A sum of squares for two coupled anharmonic coordinates

(a) A particle in two dimensions has H = −∇² + V with V = 9x⁴ + x³y/2 + y⁴/4 (ħ²/2m = 1). E₀ is its lowest energy. Enclose E₀ between a sum of squares and a Gaussian.
(b) As in (a), with V = 9x⁴ + x³y/2 + y⁴/2.
(c) As in (a), with V = 9x⁴ + x³y/2 + y⁴.

Bounds are rounded outwards (lower ones down, upper ones up). Gaps and percentages come from the rounded numbers as printed.

(a) For any real vector field W, H = ΣAᵢ†Aᵢ + U with Aᵢ = ∂ᵢ + Wᵢ and U = V + div W − |W|². So E₀ ≥ min U.

W = (2x/3, 2y/3) has div W = 4/3 and |W|² = 4x²/9 + 4y²/9, so
  U = 9x⁴ + x³y/2 + y⁴/4 − 4x²/9 − 4y²/9 + 4/3
    = 9(x² + xy/36 − y²/36 − 2/81)² + (35/144)(xy/35 + y² − 296/315)² + (69/140)(xy + 16/621)² + 6220/5589
and E₀ ≥ 6220/5589 > 1.11.

W = (2x, y/2) has div W = 5/2 and |W|² = 4x² + y²/4, so
  U = 9x⁴ + x³y/2 + y⁴/4 − 4x² − y²/4 + 5/2
    = 9(x² + xy/36 − y²/36 − 2/9)² + (35/144)(xy/35 + y² − 26/35)² + (69/140)(xy + 17/138)² + 2113/1104
and E₀ ≥ 2113/1104 > 1.91.

Upper bound. Let ψ² be Gaussian with covariance C = [[α, κ], [κ, β]] and mean 0, so that its kinetic energy is tr C⁻¹/4. Here ⟨V⟩ = 27α² + 3ακ/2 + 3β²/4. With α = 1/6, β = 1/2 and κ = 0, E₀ ≤ (3/2 + 1/2) + (3/4 + 3/16) = 47/16 < 2.94.

So 1.91 ≤ E₀ ≤ 2.94, a gap of 36% of the zero-point energy. Numerically (uncertified) E₀ ≈ 2.873. On the same scale the lower bounds 1.11 and 1.91 miss it by 61% and 34%, and the upper by 2.3%.

(b) W = (x, y) has div W = 2 and |W|² = x² + y², so
  U = 9x⁴ + x³y/2 + y⁴/2 − x² − y² + 2
    = 9(x² + xy/36 − y²/18 − 1/18)² + (17/36)(xy/34 + y² − 19/17)² + (135/136)(xy + 4/135)² + 373/270
and E₀ ≥ 373/270 > 1.38.

W = (2x, 2y/3) has div W = 8/3 and |W|² = 4x² + 4y²/9, so
  U = 9x⁴ + x³y/2 + y⁴/2 − 4x² − 4y²/9 + 8/3
    = 9(x² + xy/36 − y²/36 − 2/9)² + (71/144)(xy/71 + y² − 40/71)² + (35/71)(xy + 38/315)² + 5836/2835
and E₀ ≥ 5836/2835 > 2.05.

Upper bound. Here ⟨V⟩ = 27α² + 3ακ/2 + 3β²/2. With α = 1/6, β = 1/2 and κ = 0, E₀ ≤ (3/2 + 1/2) + (3/4 + 3/8) = 25/8 < 3.13.

So 2.05 ≤ E₀ ≤ 3.13, a gap of 35% of the zero-point energy. Numerically (uncertified) E₀ ≈ 3.047. On the same scale the lower bounds 1.38 and 2.05 miss it by 55% and 33%, and the upper by 2.7%.

(c) W = (x, y) has div W = 2 and |W|² = x² + y², so
  U = 9x⁴ + x³y/2 + y⁴ − x² − y² + 2
    = 9(x² + xy/36 − y²/18 − 1/18)² + (35/36)(xy/70 + y² − 19/35)² + (139/140)(xy + 3/139)² + 937/556
and E₀ ≥ 937/556 > 1.68.

W = (2x, y) has div W = 3 and |W|² = 4x² + y², so
  U = 9x⁴ + x³y/2 + y⁴ − 4x² − y² + 3
    = 9(x² + xy/36 − y²/36 − 2/9)² + (143/144)(xy/143 + y² − 80/143)² + (141/286)(xy + 17/141)² + 631/282
and E₀ ≥ 631/282 > 2.23.

Upper bound. Here ⟨V⟩ = 27α² + 3ακ/2 + 3β². With α = 1/6, β = 1/3 and κ = 0, E₀ ≤ (3/2 + 3/4) + (3/4 + 1/3) = 10/3 < 3.34.

So 2.23 ≤ E₀ ≤ 3.34, a gap of 34% of the zero-point energy. Numerically (uncertified) E₀ ≈ 3.266. On the same scale the lower bounds 1.68 and 2.23 miss it by 49% and 32%, and the upper by 2.3%.